The first gap of the optical superlattice 10 cos 2x − 8 cos 6x

An atom on the infinite line has H = −d²/dx² + V with V = 10 cos 2x − 8 cos 6x, of period π, in recoil units. Bound the gap between bands 1 and 2.

Bounds are rounded outwards (lower ones down, upper ones up). Percentages, and bounds on the gap for this V, come from the printed numbers.

V is even, so by Floquet theory gap n lies between the levels aₙ and bₙ that grow out of cos nx and sin nx. Here they are a₁ and b₁, of antiperiod π. Subdividing the period proves V ≥ v = −13.5, against −18 from the amplitudes alone.

a₁ is the lowest level among cos x, cos 3x, cos 5x, …, where
V cos x = 5 cos x + 5 cos 3x − 4 cos 5x − 4 cos 7x
V cos 3x = 5 cos x − 4 cos 3x + 5 cos 5x − 4 cos 9x
V cos 5x = −4 cos x + 5 cos 3x + 5 cos 7x − 4 cos 11x
Twice the mean of f(H − E)g, for f and g up to cos 5x, is the matrix

  [6 − E, 5, −4]
  [5, 5 − E, 5]
  [−4, 5, 25 − E]

At E = −1.09 its pivots in Gaussian elimination (exact in sign) are 7.09, 2.56 and −0.0233. As one is negative, min–max gives a₁ < −1.09. On the omitted waves H − E ≥ q² + v − E, where q ≥ 7 is the wave number. So the Schur complement is at least the matrix minus Σ uuᵀ/(q² + v − E), with u each wave's column of couplings. For the lower bound take E = −1.28:

omitted | u | denominator
cos 7x | (−4, 0, 5) | 49 − 13.5 + 1.28 = 36.78
cos 9x | (0, −4, 0) | 81 − 13.5 + 1.28 = 68.78
cos 11x | (0, 0, −4) | 121 − 13.5 + 1.28 = 108.78

The entries that change are
(1, 1): 7.28 − 16/36.78 ≈ 6.844981
(1, 3): −4 + 20/36.78 ≈ −3.456226
(2, 2): 6.28 − 16/68.78 ≈ 6.047374
(3, 3): 26.28 − 25/36.78 − 16/108.78 ≈ 25.453197

The pivots become 6.84, 2.40 and 0.0677. As none is negative, a₁ ≥ −1.28.

b₁ is the lowest level among sin x, sin 3x, sin 5x, …, where
V sin x = −5 sin x + 5 sin 3x + 4 sin 5x − 4 sin 7x
V sin 3x = 5 sin x + 4 sin 3x + 5 sin 5x − 4 sin 9x
V sin 5x = 4 sin x + 5 sin 3x + 5 sin 7x − 4 sin 11x
Up to sin 5x the matrix is

  [−4 − E, 5, 4]
  [5, 13 − E, 5]
  [4, 5, 25 − E]

At E = −5.58 its pivots are 1.58, 2.76 and −0.817. As one is negative, b₁ < −5.58. For the lower bound take E = −6.06:

omitted | u | denominator
sin 7x | (−4, 0, 5) | 49 − 13.5 + 6.06 = 41.56
sin 9x | (0, −4, 0) | 81 − 13.5 + 6.06 = 73.56
sin 11x | (0, 0, −4) | 121 − 13.5 + 6.06 = 113.56

The entries that change are
(1, 1): 2.06 − 16/41.56 ≈ 1.67501
(1, 3): 4 + 20/41.56 ≈ 4.48123
(2, 2): 19.06 − 16/73.56 ≈ 18.84249
(3, 3): 31.06 − 25/41.56 − 16/113.56 ≈ 30.31757

The pivots become 1.68, 3.92 and 0.416. As none is negative, b₁ ≥ −6.06.

So 4.3 ≤ a₁ − b₁ ≤ 4.97. With other numbers of waves in each sector:

waves | b₁ | a₁ | uncertainty/gap | time
1 | [−9.9, −3.9] | [−7, 7] | 426% | 3 ms
2 | [−6.15, −5.36] | [−2.8, 0.5] | 87% | 2 ms
3 | [−6.06, −5.58] | [−1.28, −1.09] | 14% | 2 ms
4 | [−5.956, −5.929] | [−1.28, −1.13] | 3.8% | 2 ms
5 | [−5.9513, −5.9496] | [−1.257, −1.244] | 0.31% | 2 ms
6 | [−5.95125, −5.95052] | [−1.25477, −1.25460] | 0.019% | 2 ms
7 | [−5.951196, −5.951172] | [−1.25477, −1.25464] | 0.0033% | 2 ms
8 | [−5.95119439, −5.95119391] | [−1.2547600, −1.2547541] | 0.00014% | 2 ms

The gap therefore lies in [4.69643391, 4.69644029]. Against a₁ ≈ −1.2548, the upper bound from three waves, −1.0913, is 0.1635 too high and the lower one, −1.2765, is 0.0217 too low. Using the smallest denominator throughout would leave it 0.1437 too low. Aronszajn's projection of V − v on the same waves leaves it 0.0150 too low.

A band's Wannier function is centred on x = 0 if its two edges have the same parity, and on π/2 otherwise (Kohn, Zak). Certified with up to 24 waves, and rounded outwards:

band | bottom | top | centre
1 | a₀ ≥ −5.966 | b₁ ≤ −5.951 | π/2
2 | a₁ ≥ −1.255 | b₂ ≤ −1.174 | π/2
3 | a₂ ≥ 8.513 | a₃ ≤ 10.186 | 0

Changing one amplitude:

amplitude of cos 6x | a₁ − b₁
8 | [10.6, 10.7]
0 | [7.64, 7.65]
−4 | [6.07, 6.08]
−8 | [4.69, 4.70]
−16 | [2.73, 2.74]
−24 | [1.60, 1.61]